CO₃²⁹⁺ as a chain of two pairs, lowest π state: a lower bound from the local energy of a combination of Slater functions

An electron moves around these fixed nuclei, with positions (x, y, z) in bohr:
  1: charge 6 at (0, 0, −1.023)
  2: charge 8 at (0, 0, −0.523)
  3: charge 8 at (0, 0, 0.227)
  4: charge 8 at (0, 0, 0.727)
E is the lowest level that is odd in x. In atomic units, without the constant repulsion between the nuclei, H = −∇²/2 + V, where V is the sum over the nuclei of −(charge)/(distance from the nucleus). The lowest such state is χ = x times a positive function, as it has no nodes beyond those that its symmetry forces. Since ∇²χ = 0, ∇²(χf) = χΔf, where Δf = ∇²f + 2∇χ·∇f/χ.
A variational calculation with many Gaussians gives E ≈ −35.53 (computed). The task is to prove a lower bound without a basis set.

Terms that are alike share a coefficient, and are written as sums:
  Σ is over all the nuclei
  Σ_A is over nucleus 1
  Σ_C is over nucleus 3
  Σ_D is over nucleus 4
  Σ_K is over the pair (1, 2), 0.50 apart
  Σ_L is over the pair (3, 4), 0.50 apart
  Σ_M is over the pair (2, 3), 0.75 apart
Inside a sum, a is the electron's distance from the first nucleus and b from the second. So |∇a| = 1 and Δa = 4/a, and c = ∇a·∇b is the cosine of the angle between the directions to the two nuclei. Also r² = x² + y² + z².

For a positive function P, which may have cusps but no kink across a surface, the local energy of φ = χP is
  W = Hφ/φ = V − ΔP/(2P).
For any state ψ of this symmetry, integration by parts gives ⟨ψ|H − W|ψ⟩ = ∫|∇ψ − ψ∇φ/φ|²/2 ≥ 0, so E ≥ inf W (Barta's inequality). If P is a linear combination of fixed functions, W ≥ a given bound is one linear constraint on the coefficients for each point, so the best bound comes from linear programs, and needs no integrals. Only a few constraints are active. Adding a multiple of f to P changes W at the rate ((V − W)f − Δf/2)/P. The sum of these rates, weighted by the active constraints' Lagrange multipliers, is the rate at which the best bound starts to change, so it gives the coefficient's sign. The exception is an f that outgrows P far away, as a negative coefficient would then make P negative. Limits are for ε → 0⁺. Where W diverges, the constraint is that its leading coefficient is not negative, and the rates are those of that coefficient. The rates use the printed coefficients. Multipliers and optimized values are only computed. The multipliers add up to 1, apart from those where W diverges, and negligible ones are left out. “Proved” means that P > 0 and W ≥ the bound were verified for all configurations by interval arithmetic on boxes, with 1/r as a coordinate far away, and with each pole bounded through its coefficient. Proved bounds are rounded down, and the gaps and their percentages come from the bounds and E as printed.

Far away, W tends to −k²/2 if P falls off as exp(−kr), so the bound can only approach E if k ≤ √(−2E) ≈ 8.43. Start with equal orbitals on all the nuclei, P = Σ(exp(−7.5a)). At a nucleus, W has a pole with coefficient 15/P minus the charge. For one nucleus of each kind:
  nucleus 1: P ≈ 1.024, coefficient 8.648
  nucleus 2: P ≈ 1.027, coefficient 6.606
  nucleus 3: P ≈ 1.027, coefficient 6.606
  nucleus 4: P ≈ 1.024, coefficient 6.648
No pole is negative, and E ≥ −47.4 is proved, which leaves a gap of 12 to the computed E. W is lowest at (0, 0, −0.15), 0.37 from nucleus 2, which is constraint (1).

Each new term comes from a scan of simple ones, with exponents and constants sized from the variational calculation. Every candidate in turn is added, with all the coefficients roughly optimized, and is set aside if that fails or makes them very large. One of the rest is picked by how close its bound comes to the computed E, with a penalty for a long formula. The other candidates shown are sampled afterwards, favouring those that gain, but leaving out any that beat it or nearly tie. Pairs of the candidates shown are tried too, though some may be skipped. A pair is kept only if it looks clearly better than those tried that include the term picked and have no tiny coefficient. These tries are reported only when they are adopted.

Round 1. About 130 candidates are tried for a term βf, including these:
  f = Σ_M((b² − a²) exp(−10b)), Δf = Σ_M((40a²/b − 80b − 100a² + 40ac + 100b²) exp(−10b)).
  f = z exp(−10√(0.2 + r²)), Δf = (100r²z/(0.2 + r²) + 10r²z/((0.2 + r²)√(0.2 + r²)) − 70z/√(0.2 + r²)) exp(−10√(0.2 + r²)).
  f = Σ_L(a exp(−7.5b)), Δf = Σ_L((4/a − 30a/b + 56.25a − 15c) exp(−7.5b)). It outgrows P far away, so β ≥ 0.
  f = Σ_M((b² − a²) exp(−20b)), Δf = Σ_M((80a²/b − 160b − 400a² + 80ac + 400b²) exp(−20b)).
  f = Σ_M((a − b)² exp(−3.75a − 3.75b)), Δf = Σ_M((8(a − b)/a − 15(a − b)²/a − 8(a − b)/b − 15(a − b)²/b + 4(1 − c) + 28.125(1 + c)(a − b)²) exp(−3.75a − 3.75b)).
  f = Σ_D(exp(−7.5a)/(1 + a)), Δf = Σ_D((−30/(a(1 + a)) + 56.25/(1 + a) − 4/(a(1 + a)²) + 15/(1 + a)² + 2/(1 + a)³) exp(−7.5a)).
With all the coefficients optimized again:
  f | rate at (1) | best β | bound
  Σ_M((b² − a²) exp(−10b)) | 2.8 | 0.37 | −46.3
  z exp(−10√(0.2 + r²)) | −0.62 | −23 | −43.8
  Σ_L(a exp(−7.5b)) | −0.071 | no gain (meaning under about 1% of what is left to gain)
  Σ_M((b² − a²) exp(−20b)) | 0.13 | no gain
  Σ_M((a − b)² exp(−3.75a − 3.75b)) | −2.0 | −11 | −43.1
  Σ_D(exp(−7.5a)/(1 + a)) | −0.15 | −0.76 | −47.2
Keep Σ_M((a − b)² exp(−3.75a − 3.75b)), so that P = Σ(exp(−7.5a)) + β Σ_M((a − b)² exp(−3.75a − 3.75b)).
With β = −10, E ≥ −43.2 is proved, which leaves a gap of 7.7.
At the optimum, the active constraints are:
  (1) (0, 0, 0.465), 0.24 from nucleus 3: multiplier 0.74
  (2) (0.45, 0, 0.28), 0.45 from nucleus 3: multiplier 0.26

Round 2. About 130 candidates are tried for a term γf, including these:
  f = Σ_K(exp(−3.75a − 7.5b)), Δf = Σ_K((−15/a − 30/b + 14.0625(5 + 4c)) exp(−3.75a − 7.5b)).
  f = Σ_C(a exp(−7.5a)), Δf = Σ_C((4/a − 45 + 56.25a) exp(−7.5a)). It outgrows P far away, so γ ≥ 0.
  f = Σ_M(a² exp(−7.5b)), Δf = Σ_M((10 − 30a²/b + 56.25a² − 30ac) exp(−7.5b)). It outgrows P far away, so γ ≥ 0.
  f = Σ_L(exp(−6a − 1.5b)), Δf = Σ_L((−24/a − 6/b + 38.25 + 18c) exp(−6a − 1.5b)).
With all the coefficients optimized again:
  f | rates at (1), (2) | weighted sum | best γ | bound
  Σ_K(exp(−3.75a − 7.5b)) | −0.00069, −0.0078 | −0.0025 | no gain
  Σ_C(a exp(−7.5a)) | −0.32, 5.7 | 1.2 | 0.22 | −42.8
  Σ_M(a² exp(−7.5b)) | 7.7, 7.7 | 7.7 | 0.38 | −41.6
  Σ_L(exp(−6a − 1.5b)) | 12, 5.1 | 10 | 0.62 | −41.0
Keep Σ_L(exp(−6a − 1.5b)), so that P = Σ(exp(−7.5a)) + β Σ_M((a − b)² exp(−3.75a − 3.75b)) + γ Σ_L(exp(−6a − 1.5b)).
With γ = 0.7 and β = −6, E ≥ −41.1 is proved, which leaves a gap of 5.6.
At the optimum, the active constraint is:
  (1) (0.5113, 0, −0.4188), 0.52 from nucleus 2: multiplier 1

Round 3. So far k = 7.5. Try other values in P = Σ(exp(−ka)) + β Σ_M((a − b)² exp(−0.5ka − 0.5kb)) + γ Σ_L(exp(−0.8ka − 0.2kb)), optimizing the coefficients for each:
  k = 6: −41.1
  k = 6.7: −39.3
  k = 7.3: −40.3
  k = 7.5: −41.0
  k = 7.9: −42.6
  k = 8.4: −45.0
Keep k = 6.7, so that P = Σ(exp(−6.7a)) + β Σ_M((a − b)² exp(−3.35a − 3.35b)) + γ Σ_L(exp(−5.36a − 1.34b)).
With γ = 1.1 and β = −7, E ≥ −39.4 is proved, which leaves a gap of 3.9.
At the optimum, the active constraints are:
  (1) (0.35, 0, −0.37), 0.38 from nucleus 2: multiplier 0.7
  (2) (0, 0, 0.5), 0.23 from nucleus 4: multiplier 0.3

Round 4. About 130 candidates are tried for a term δf, including these:
  f = Σ_K(exp(−5a − 5b)), Δf = Σ_K((−20/a − 20/b + 50 + 50c) exp(−5a − 5b)).
  f = Σ_M(exp(−6.7a)/(1 + b)), Δf = Σ_M((−26.8/(a(1 + b)) + 44.89/(1 + b) − 4/(b(1 + b)²) + 13.4c/(1 + b)² + 2/(1 + b)³) exp(−6.7a)).
  f = Σ_M(exp(−5.36a − 1.34b)), Δf = Σ_M((−21.44/a − 5.36/b + 1.7956(17 + 8c)) exp(−5.36a − 1.34b)).
  f = Σ_L(a² exp(−6.7b)), Δf = Σ_L((10 − 26.8a²/b + 44.89a² − 26.8ac) exp(−6.7b)). It outgrows P far away, so δ ≥ 0.
  f = Σ_L(a exp(−6.7b)), Δf = Σ_L((4/a − 26.8a/b + 44.89a − 13.4c) exp(−6.7b)). It outgrows P far away, so δ ≥ 0.
  f = Σ_A(exp(−6.7a)), Δf = Σ_A((44.89 − 26.8/a) exp(−6.7a)).
With all the coefficients optimized again:
  f | rates at (1), (2) | weighted sum | best δ | bound
  Σ_K(exp(−5a − 5b)) | −0.59, −0.00041 | −0.41 | no gain
  Σ_M(exp(−6.7a)/(1 + b)) | 2.9, −0.075 | 2.0 | 0.30 | −38.9
  Σ_M(exp(−5.36a − 1.34b)) | 4.7, −0.22 | 3.2 | 0.15 | −38.9
  Σ_L(a² exp(−6.7b)) | −0.028, −3.7 | −1.1 | no gain
  Σ_L(a exp(−6.7b)) | −0.052, −6.0 | −1.8 | no gain
  Σ_A(exp(−6.7a)) | −1.1, −0.0036 | −0.77 | −0.81 | −38.7
Keep Σ_A(exp(−6.7a)), so that P = Σ(exp(−6.7a)) + β Σ_M((a − b)² exp(−3.35a − 3.35b)) + γ Σ_L(exp(−5.36a − 1.34b)) + δ Σ_A(exp(−6.7a)).
With δ = −0.8, γ = 1.4 and β = −7.4, E ≥ −38.7 is proved, which leaves a gap of 3.2.

So far, P = Σ(exp(−6.7a)) − 7.4 Σ_M((a − b)² exp(−3.35a − 3.35b)) + 1.4 Σ_L(exp(−5.36a − 1.34b)) − 0.8 Σ_A(exp(−6.7a))
gives E ≥ −38.7. The gap is 8.9% of the binding energy, −E.

The search went further. Those steps are left out, as each gained little or was not proved, but they did lead to a better bound. The best one proved is E ≥ −38.4, which leaves a gap of 2.9, and comes from
  P = Σ(exp(−6.7a)) − 7 Σ_M((a − b)² exp(−3.35a − 3.35b)) + 1.2 Σ_L(exp(−5.36a − 1.34b)) − 0.77 Σ_A(exp(−6.7a)) − 0.4 Σ_C(exp(−10a)).